A donor with mass ratio 5 in a magnetic field of 3: bounding the mean radius from both sides by a moment bootstrap

An electron moves at distance r from a charge 1 fixed at the origin, and at distance ρ from the z axis. Its mass is 5 along z and 1 across, so throughout, the z terms of ∇² and of products of gradients are divided by 5. A magnetic field of strength 3 is parallel to z. In the symmetric gauge, and with spin left out, it adds 3²/8 times the squared distance from the axis. E is the lowest level with angular momentum 0 about the z axis. In the crystal's effective atomic units
  H = −∇²/2 + V, with V = 9ρ²/8 − 1/r.
Take it as known from a trial state that E ≤ −0.13575. The trial state's other means are not bounds, however. The task is to bound the mean radius in the exact state, without a basis set.

The configurations are 0 ≤ ρ ≤ r. The lowest state is unique and has no nodes, so it is a function of r and ρ. With Δ = ∇²,
  |∇r|² = 1/5 + 4ρ²/(5r²), |∇ρ|² = 1, ∇r·∇ρ = ρ/r, Δr = 2/r − 4ρ²/(5r³), Δρ = 1/ρ.
The quantity to bound is the mean of O = r. In the trial state, which comes from a large variational calculation, this mean is about 0.646 (computed).

Let ψ be the lowest state, ⟨X⟩ the mean of X with weight |ψ|², and g = ∇ ln ψ. For any function f, ⟨f(H − E)⟩ = 0, which after integrating by parts reads
  ⟨f|g|²/2 + f(V − E) − Δf/4⟩ = 0.
For any vector field Y, integrating by parts gives
  ⟨Y·g + div Y/2⟩ = 0,
where div(h∇v) = ∇h·∇v + hΔv. Here Y and ∇f must stay bounded near the charges, have no jumps, and grow at most like a power, so that no boundary term is left. The bootstrap keeps a few of these identities, forgets that they come from a wave function, and allows any probability distribution of the configuration and of g that satisfies them. The bound is the most extreme mean of any allowed distribution. An identity that this distribution already satisfies can't improve it alone. One that it violates may not either, if other distributions tie with it. To prove a bound, add the identities with multipliers, so that f and Y become sums, and κ multiplies the virial theorem, ⟨|g|²/2 − V′/2⟩ = 0, where V′ is the derivative of V with respect to a dilation, which multiplies each term by its degree in length. Completing the square in g gives
  ⟨f(V − E) − κV′/2 − Δf/4 + div Y/2 − |Y|²/(2(f + κ))⟩ ≤ 0, provided that f ≥ 0 and f + κ ≥ 0.
As f ≥ 0, this stays true with E raised to −0.13575. Call the function in these brackets U. Then if O + U ≥ C everywhere, ⟨O⟩ ≥ C, and if O − U ≤ C everywhere, ⟨O⟩ ≤ C. “Proved” means that this was verified rigorously for all configurations by Bernstein subdivision. Proved bounds are rounded outwards. Limits are for ε → 0⁺, and a vanishing probability can still add to a mean that is large there. The distributions are rounded, so they meet even the kept identities only to within about 3% of their terms.

Each round scans a list of 17 simple identities for single additions, taking each f with its matching Y. It also looks for groups, by adding all the identities up to some degree and, if they gain, dropping the least useful in turn. It sets aside additions that gain too little, are numerically doubtful, or would bring more than 6 new identities or 14 in all. Of the rest it keeps the one with the largest estimate of ln(old gap/new gap)/(n + 1), even if another has a better bound. Here n is the number of identities added, and the gap is to the trial state's mean of O. Any other additions shown are picked afterwards, and only if their bounds are worse and don't nearly tie. The tests on the distributions also come afterwards, and play no part in the choice.

First the lower bound. Start with (1) and (2):
  (1) f = 1: ⟨|g|²⟩/2 + 9⟨ρ²⟩/8 − ⟨1/r⟩ − E = 0.
  (2) Y = ∇r: ⟨∇r·g⟩ + ⟨1/r⟩ − 2⟨ρ²/r³⟩/5 = 0.
With f = 0.03 and Y = 0.1∇r, ⟨O⟩ ≥ 0.18 is proved.

Round 1. Some of the candidate identities:
  (3) The virial theorem, from ⟨[H, G]⟩ = 0 for the generator G of dilations: ⟨|g|²⟩/2 − ⟨1/r⟩/2 − 9⟨ρ²⟩/8 = 0.
  (4) Y = ρ∇ρ: ⟨ρ∇ρ·g⟩ + 1 = 0.
  (5) f = r: ⟨r|g|²⟩/2 − ⟨1/r⟩/2 + ⟨ρ²/r³⟩/5 − 1 + 9⟨rρ²⟩/8 − E⟨r⟩ = 0.
  (6) Y = r∇r: ⟨r∇r·g⟩ + 11/10 = 0.
Adding identities to those kept so far would give (computed):
  (3): ⟨O⟩ ≥ 0.25
  (3), (4), (5) and (6): ⟨O⟩ ≥ 0.50
  (5) and (6): ⟨O⟩ ≥ 0.30
  (4): ⟨O⟩ ≥ 0.22
Keep (3), (4), (5) and (6). Leaving one of them out would give, for example (computed):
  (4), (5) and (6) alone: ⟨O⟩ ≥ 0.33
  (3), (4) and (5) alone: ⟨O⟩ ≥ 0.41
With f = 0.002 + 0.12r, Y = (0.25 + 1.1r)∇r − 0.56ρ∇ρ and κ = 0.2, ⟨O⟩ ≥ 0.501 is proved.

Round 2. Some of the candidate identities:
  (7) f = r²: ⟨r²|g|²⟩/2 − 11/10 − ⟨r⟩ + 9⟨r²ρ²⟩/8 − E⟨r²⟩ = 0.
  (8) f = ρ²: ⟨ρ²|g|²⟩/2 − 1 − ⟨ρ²/r⟩ + 9⟨ρ⁴⟩/8 − E⟨ρ²⟩ = 0.
  (9) Y = ρ²∇r: ⟨ρ²∇r·g⟩ + 2⟨ρ²/r⟩ − 2⟨ρ⁴/r³⟩/5 = 0.
  (10) Y = rρ∇ρ: ⟨rρ∇ρ·g⟩ + ⟨r⟩ + ⟨ρ²/r⟩/2 = 0.
  (11) Y = r²∇r: ⟨r²∇r·g⟩ + 6⟨r⟩/5 + 2⟨ρ²/r⟩/5 = 0.
Adding identities to those kept so far would give (computed):
  (8) and (9): no gain (meaning under about 1% of what is left to gain)
  (10): no gain
  (9): no gain
  (7) and (11): ⟨O⟩ ≥ 0.561
Keep (7) and (11). Leaving one of them out would give, for example (computed):
  (7) alone: ⟨O⟩ ≥ 0.559
With f = 0.006 − 0.03r + 0.06r², Y = (0.176 + 1.3r − 0.06r²)∇r − 0.87ρ∇ρ and κ = 0.2, ⟨O⟩ ≥ 0.556 is proved.

Round 3. Some of the candidate identities:
  (12) Y = r²ρ∇ρ: ⟨r²ρ∇ρ·g⟩ + ⟨r²⟩ + ⟨ρ²⟩ = 0.
Adding identities to those kept so far would give (computed):
  (12): ⟨O⟩ ≥ 0.585
  (10): ⟨O⟩ ≥ 0.567
Keep (12). With f = 0.007 − 0.07r + 0.2r², Y = (0.196 + 2r − 0.14r²)∇r + (0.3r²ρ − 1.42ρ)∇ρ and κ = 0.26, ⟨O⟩ ≥ 0.582 is proved.

Round 4. Some of the candidate identities:
  (13) Y = ρ³∇ρ: ⟨ρ³∇ρ·g⟩ + 2⟨ρ²⟩ = 0.
  (14) f = rρ²: ⟨rρ²|g|²⟩/2 − ⟨r⟩ − 3⟨ρ²/r⟩/2 + ⟨ρ⁴/r³⟩/5 − ⟨ρ²⟩ + 9⟨rρ⁴⟩/8 − E⟨rρ²⟩ = 0.
  (15) f = r³: ⟨r³|g|²⟩/2 − 9⟨r⟩/5 − 3⟨ρ²/r⟩/5 − ⟨r²⟩ + 9⟨r³ρ²⟩/8 − E⟨r³⟩ = 0.
  (16) Y = rρ²∇r: ⟨rρ²∇r·g⟩ + 21⟨ρ²⟩/10 = 0.
Adding identities to those kept so far would give (computed):
  (13): no gain
  (9): no gain
  (9), (10), (13), (14) and (15): ⟨O⟩ ≥ 0.606
  (16): no gain
  (8) and (9): ⟨O⟩ ≥ 0.590
Keep (9), (10), (13), (14) and (15). Leaving one of them out would give, for example (computed):
  (9), (10), (13) and (15) alone: ⟨O⟩ ≥ 0.603
  (9), (10), (13) and (14) alone: ⟨O⟩ ≥ 0.592
With f = 0.041r − 0.07r² + 0.08r³ − 0.05rρ², Y = (0.188 + 1.96r − 1.15r² + 0.35ρ²)∇r + (−1.504ρ + 0.5rρ + 0.54r²ρ − 0.45ρ³)∇ρ and κ = 0.2, ⟨O⟩ ≥ 0.604 is proved.

Now the upper bound. Start with (1) and (2).
No bound is found with these alone, so the search first adds (7) and (11).
With f = 0.2 + 2.6r² and Y = (0.7 + 3r²)∇r, ⟨O⟩ ≤ 2.8 is proved.

Round 1. Adding identities to those kept so far would give (computed):
  (4): ⟨O⟩ ≤ 1.93
  (12): ⟨O⟩ ≤ 0.72
  (3): no gain
  (6): ⟨O⟩ ≤ 2.38
Keep (12). With f = 0.064 + 0.524r² and Y = (0.107 + 0.7r²)∇r + 0.6r²ρ∇ρ, ⟨O⟩ ≤ 0.725 is proved.
The allowed distribution with the largest ⟨O⟩ is about this one (computed), which no wave function has:
  probability 0.4 at r = 0.5, ρ = 0.5 (perpendicular to the axis), with g = −1.45∇r − 0.38∇ρ
  probability 0.32 at r = 0.68, ρ = 0.07 (at 6° to the axis), with g = −1.41∇r − 0.063∇ρ
  probability 0.28 at r = 1.1, ρ = 1.1 (perpendicular to the axis), with g = −1.37∇r − 1.14∇ρ
  probability 0.72ε at r = ε, ρ = ε (at the origin, perpendicular to the axis), with g = −1.67∇r

Round 2. Some of the candidate identities, tested on this distribution with E = −0.13575:
  (3) as above.
    Here the left side is 1.62 − 1.12 − 0.50 ≈ 0.00.
  (5) as above.
    Here the left side is 1.35 − 1.12 + 0.36 − 1.00 + 0.48 + 0.10 ≈ 0.17.
Adding identities to those kept so far would give (computed):
  (3): no gain
  (5): ⟨O⟩ ≤ 0.707
Keep (5). With f = 0.04 + 0.15r + 0.34r² and Y = (0.147 + 0.65r²)∇r + 0.4r²ρ∇ρ, ⟨O⟩ ≤ 0.71 is proved.
The allowed distribution with the largest ⟨O⟩ is about this one (computed), which no wave function has:
  probability 0.35 at r = 0.82, ρ = 0.05 (at 3° to the axis), with g = −1.49∇r − 0.034∇ρ
  probability 0.26 at r = 1.15, ρ = 1.15 (perpendicular to the axis), with g = −1.52∇r − 0.919∇ρ
  probability 0.21 at r = 0.46, ρ = 0.46 (perpendicular to the axis), with g = −1.57∇r − 0.22∇ρ
  probability 0.18 at r = 0.144, ρ = 0.144 (perpendicular to the axis), with g = −2.34∇r − 0.017∇ρ

Round 3. Some of the candidate identities, tested on this distribution with E = −0.13575:
  (9) as above.
    Here the left side is −0.927 + 0.845 − 0.169 ≈ −0.251.
  (4) as above.
    Here the left side is −0.97 + 1.00 ≈ 0.03.
  (10) as above.
    Here the left side is −0.929 + 0.709 + 0.211 ≈ −0.009.
  (8) as above.
    Here the left side is 1.10 − 1.00 − 0.42 + 0.52 + 0.05 ≈ 0.25.
  (3) as above.
    Here the left side is 1.69 − 1.18 − 0.44 ≈ 0.07.
  (6) as above.
    Here the left side is −1.05 + 1.10 ≈ 0.05.
Adding identities to those kept so far would give (computed):
  (9): ⟨O⟩ ≤ 0.705
  (8) and (9): ⟨O⟩ ≤ 0.705
  (3): ⟨O⟩ ≤ 0.703
  (4), (6) and (10): ⟨O⟩ ≤ 0.689
Keep (4), (6) and (10). Leaving one of them out would give, for example (computed):
  (4) and (10) alone: ⟨O⟩ ≤ 0.698
  (4) and (6) alone: ⟨O⟩ ≤ 0.705
With f = 0.006 + 0.04r + 0.492r² and Y = (0.03 − 0.6r + 1.77r²)∇r + (0.64ρ − 1.1rρ + 0.57r²ρ)∇ρ, ⟨O⟩ ≤ 0.691 is proved.
The allowed distribution with the largest ⟨O⟩ is about this one (computed), which no wave function has:
  probability 0.454 at r = 0.405, ρ = 0.405 (perpendicular to the axis), with g = −0.751∇r − 1.13∇ρ
  probability 0.33 at r = 0.8, ρ = 0 (along the axis), with g = −1.93∇r
  probability 0.21 at r = 1.18, ρ = 1.18 (perpendicular to the axis), with g = −2.42∇r − 0.22∇ρ
  probability 0.006 at r = 0.01, ρ = 0.01 (perpendicular to the axis), with g = −3.75∇r − 0.98∇ρ
  probability 0.022ε² at r = 1/ε, ρ = 0 (far away, along the axis), with g = −3.6∇r

Round 4. Some of the candidate identities, tested on this distribution with E = −0.13575:
  (9) as above.
    Here the left side is −0.912 + 0.863 − 0.173 ≈ −0.222.
  (16) as above.
    Here the left side is −0.968 + 0.770 ≈ −0.198.
  (3) as above.
    Here the left side is 1.73 − 1.16 − 0.41 ≈ 0.16.
  (8) as above.
    Here the left side is 1.15 − 1.00 − 0.43 + 0.47 + 0.05 ≈ 0.24.
  (15) as above.
    Here the left side tends to +∞.
  (17) Y = r³∇r: ⟨r³∇r·g⟩ + 13⟨r²⟩/10 + 4⟨ρ²⟩/5 = 0.
    Here the left side tends to −∞.
Adding identities to those kept so far would give (computed):
  (9): no gain
  (3): ⟨O⟩ ≤ 0.688
  (8) and (16): ⟨O⟩ ≤ 0.656
  (15) and (17): no gain
  (8) and (9): ⟨O⟩ ≤ 0.686
Keep (8) and (16). Leaving one of them out would give, for example (computed):
  (16) alone: no gain
  (8) alone: no gain
With f = 0.0056 + 0.05r + 0.9513r² − 0.61ρ² and Y = (0.035 − 0.9r + 3.845r² − rρ²)∇r + (0.9ρ − 3.4rρ + 1.425r²ρ)∇ρ, ⟨O⟩ ≤ 0.6568 is proved.

Together, 0.604 ≤ ⟨O⟩ ≤ 0.6568.